A one-dimensional mixture of three Bose gases and one Fermi gas with contact repulsion

Spinless particles fill an infinite line, with ħ = 1, total density 1 and pair potentials λc δ(x − x′). We bound the ground-state energy per particle, E, at λ = 0.05, 0.2, 0.5 and 2.

Species | Density | Mass | c with A | c with B | c with C | c with D
A (boson) | 0.5 | 1 | 8 | 5 | 0 | 0
B (boson) | 0.1 | 1 | 5 | 4 | 2 | 3
C (boson) | 0.3 | 1 | 0 | 2 | 3 | 3
D (fermion) | 0.1 | 1 | 0 | 3 | 3 | –

Bounds on E and e(γ) are rounded outwards (lower ones down, upper ones up). Gaps come from the printed numbers.

A Lieb–Liniger gas of density n, inverse mass μ and coupling g has the energy density μn³e(γ)/2, with γ = g/(μn). Here e rises from γ at weak coupling to π²/3, and is enclosed from its integral equation, at the unrounded γ. The lowest state of any symmetry is bosonic, so this is a lower bound for any set of species that share μ and g. Split H into such pieces, where the μ's of those that hold a species add to at most its 1/mass, and the g's of those that hold a pair to at most its λc. The pieces' energies add to a lower bound. Like fermions never meet, so their coupling counts as ∞.

λ | Piece | n | μ | g | γ | e(γ) ≥ | Energy
0.05 | AB | 0.6 | 0.55 | 0.2 | 0.606 | 0.4293 | 0.02550
0.05 | CD | 0.4 | 0.84 | 0.15 | 0.446 | 0.3326 | 0.00894
0.05 | A | 0.5 | 0.45 | 0.2 | 0.889 | 0.5835 | 0.01641
0.05 | D | 0.1 | 0.16 | ∞ | ∞ | 3.289 | 0.00026
So E ≥ 0.0511. Unused coupling: AB 0.05, BC 0.1, BD 0.15.
0.2 | AB | 0.6 | 0.57 | 0.8 | 2.34 | 1.162 | 0.07153
0.2 | CD | 0.4 | 1 | 0.6 | 1.50 | 0.8622 | 0.02759
0.2 | A | 0.5 | 0.43 | 0.8 | 3.72 | 1.525 | 0.04098
So E ≥ 0.1401. Unused coupling: AB 0.2, BC 0.4, BD 0.6.
0.5 | BCD | 0.5 | 0.59 | 0.79 | 2.68 | 1.263 | 0.0466
0.5 | AB | 0.6 | 0.409 | 1.21 | 4.93 | 1.757 | 0.0776
0.5 | CD | 0.4 | 0.409 | 0.71 | 4.34 | 1.651 | 0.0216
0.5 | A | 0.5 | 0.591 | 2.79 | 9.44 | 2.269 | 0.0838
0.5 | D | 0.1 | 0.001 | ∞ | ∞ | 3.289 | 2×10⁻⁶
So E ≥ 0.229. Unused coupling: AB 1.29, BC 0.21, BD 0.71.
2 | BCD | 0.5 | 0.24 | 1.2 | 10.0 | 2.310 | 0.0347
2 | AB | 0.6 | 0.76 | 6.8 | 14.9 | 2.568 | 0.2108
2 | CD | 0.4 | 0.76 | 4.8 | 15.8 | 2.601 | 0.0633
2 | A | 0.5 | 0.24 | 9.2 | 76.7 | 3.124 | 0.0469
So E ≥ 0.355. Unused coupling: AB 3.2, BC 2.8, BD 4.8.

From above, a group of species shares one Lieb–Liniger wavefunction, with μ averaged over its particles and g over its pairs. Groups that overlap are independent, and add the mean field λc n n′ for each two of their species. Separate domains divide the line; n is then the density inside one, and its energy is weighted by its share.

λ | Group | Domain (share) | n | μ | g | γ | e(γ) ≤ | Energy
0.05 | A | 1 (0.89) | 50/89 | 1 | 0.4 | 0.712 | 0.4895 | 0.03862
0.05 | C | 1 (0.89) | 30/89 | 1 | 0.15 | 0.445 | 0.3318 | 0.00565
0.05 | D | 1 (0.89) | 10/89 | 1 | ∞ | ∞ | 3.290 | 0.00208
0.05 | B | 2 (0.11) | 10/11 | 1 | 0.2 | 0.220 | 0.1794 | 0.00741
Mean field adds 0.00506, so E ≤ 0.0589.
0.2 | A | 1 (0.88) | 25/44 | 1 | 1.6 | 2.82 | 1.303 | 0.10516
0.2 | C | 1 (0.88) | 15/44 | 1 | 0.6 | 1.76 | 0.9639 | 0.01680
0.2 | D | 1 (0.88) | 5/44 | 1 | ∞ | ∞ | 3.290 | 0.00212
0.2 | B | 2 (0.12) | 5/6 | 1 | 0.8 | 0.960 | 0.6195 | 0.02151
Mean field adds 0.02045, so E ≤ 0.1661.
0.5 | A | 1 (0.87) | 50/87 | 1 | 4 | 6.96 | 2.038 | 0.1683
0.5 | C | 1 (0.87) | 10/29 | 1 | 1.5 | 4.35 | 1.654 | 0.0295
0.5 | D | 1 (0.87) | 10/87 | 1 | ∞ | ∞ | 3.290 | 0.0022
0.5 | B | 2 (0.13) | 10/13 | 1 | 2 | 2.60 | 1.242 | 0.0367
Mean field adds 0.0517, so E ≤ 0.289.
2 | A | 1 (0.87) | 50/87 | 1 | 16 | 27.8 | 2.866 | 0.2367
2 | CD | 1 (0.87) | 40/87 | 1 | ∞ | ∞ | 3.290 | 0.1391
2 | B | 2 (0.13) | 10/13 | 1 | 8 | 10.4 | 2.339 | 0.0692
So E ≤ 0.445.

Method | λ = 0.05 | λ = 0.2 | λ = 0.5 | λ = 2
E ≥, pieces of one species (0.03 s per λ) | 0.0406 | 0.1045 | 0.161 | 0.222
E ≥, pieces of up to two species (0.07 s) | 0.0511 | 0.1401 | 0.227 | 0.352
E ≥, pieces of up to three species (0.07 s) | 0.0511 | 0.1401 | 0.229 | 0.355
E ≥, pieces of up to four species (0.08 s) | 0.0511 | 0.1401 | 0.229 | 0.355
E ≤, all independent | 0.0622 | 0.1907 | 0.377 | 1.083
E ≤, one group | 1.6450 | 1.6450 | 1.645 | 1.645
E ≤, all apart | 0.1470 | 0.3916 | 0.679 | 1.189
E ≤, best grouping | 0.0589 | 0.1661 | 0.289 | 0.445
best gap/upper bound | 13% | 16% | 21% | 20%